The one-dimensional soft-Coulomb model of C²⁺

Four electrons on a continuous line repel by w(r) = 1/√(r² + 0.25), in atomic units. A nucleus of charge 6 attracts each with v(x) = −6/√(x² + 0.25). E is the lowest singlet, and E′ the second singlet.

Bounds, including those on v and orbital energies, are rounded outwards (lower ones down, upper ones up). Gaps come from the printed numbers.

Cutting the line at ±10 with Neumann conditions can only lower E, and v ≥ −0.600 outside. With one, two, three or four electrons out there, their repulsion dropped and the rest bounded as below, the energy is at least −20.350 − 0.600 = −20.950, −17.116 − 2 × 0.600 = −18.316, −9.343 − 3 × 0.600 = −11.143 or −4 × 0.600 = −2.400. So a lower bound for |x| < 10 holds on the whole line, up to −20.950.

At the nucleus, v(0) = −12. Inside the cuts, orbitals 1 to 8 have energies of at least −9.343, −5.438, −3.479, −2.378, −1.721, −1.298, −1.013, −0.816. Dropping w gives E ≥ −2 × 9.343 − 2 × 5.438 = −29.562.

A preliminary trial state gives E ≤ −22.51. Bazley's inequality w ≥ P[P(w + c)⁻¹P]⁻¹P − c holds for any projection P and shift c > 0. If P keeps the orbital products with energy under the cutoff −22.51 + 6c, all others stay at or above −22.51, and a finite matrix gives the bound. Projected singly, the pairs in the orbitals (1,1,2,2), even or odd under exchange, would trade means for harmonic means:
pair | number | ⟨w⟩ | 1/⟨1/(w + 0.2)⟩ − 0.2
(1,1) even | 1 | 1.587 | 1.497
(1,2) odd | 3 | 1.242 − 0.182 ≈ 1.060 | 0.974
(1,2) even | 1 | 1.242 + 0.182 ≈ 1.424 | 1.288
(2,2) even | 1 | 1.173 | 0.969
First order is about −29.562 + 1.587 + 3 × 1.060 + 1.424 + 1.173 ≈ −22.198. The cutoff −21.31 keeps 49 singlets and gives −22.653. The best trial state's main configurations in the first eight orbitals have these uncertified weights.
orbitals | energy | in that matrix's lowest state | in the best trial state
(1,1,2,2) | −2 × 9.343 − 2 × 5.438 = −29.562 | 0.8922 | 0.8826
(1,1,2,4) | −2 × 9.343 − 5.438 − 2.378 = −26.502 | 0.0881 | 0.0937
(1,1,3,3) | −2 × 9.343 − 2 × 3.479 = −25.644 | 0.0097 | 0.0102
(1,2,2,3) | −9.343 − 2 × 5.438 − 3.479 = −23.698 | 0.0058 | 0.0075
(1,1,2,6) | −2 × 9.343 − 5.438 − 1.298 = −25.422 | 0.0020 | 0.0024
(1,1,2,8) | −2 × 9.343 − 5.438 − 0.816 = −24.940 | 0.0005 | 0.0006
(1,1,4,4) | −2 × 9.343 − 2 × 2.378 = −23.442 | 0.0005 | 0.0006
all others | – | 0.0012 | 0.0024

Rayleigh–Ritz with walls at ±10 gives upper bounds, and gaps are relative to w's effect, 7.04.
c | cutoff | Neumann states | lower | upper | gap | time
0.2 | −21.31 | 49 | −22.66 | −22.51 | 2.1% | 70 ms
0.5 | −19.51 | 118 | −22.594 | −22.514 | 1.1% | 0.11 s
1 | −16.51 | 315 | −22.552 | −22.516 | 0.51% | 0.23 s
1.5 | −13.51 | 784 | −22.536 | −22.518 | 0.26% | 0.55 s
So −22.536 ≤ E ≤ −22.518. Removing electrons in turn (the least spin is lowest, by Lieb–Mattis) leaves C³⁺ in [−20.350, −20.338], costing 2.168 to 2.198, then C⁴⁺ in [−17.11521, −17.11513], costing 3.22279 to 3.23487, then C⁵⁺ in [−9.34280, −9.34279], costing 7.77233 to 7.77242.

The same method encloses the other state.
state | bound without w (inside the cuts) | main orbitals and weight | lower | upper | minus E
second singlet | −27.603 | (1,1,2,3), 62% | −21.334 | −21.318 | [1.184, 1.218]

Heavier nuclei give:
nuclear charge | E | E′ − E
7 | [−28.237, −28.215] | [1.614, 1.655]
8 | [−34.105, −34.091] | [2.021, 2.055]
10 | [−46.253, −46.236] | [2.784, 2.815]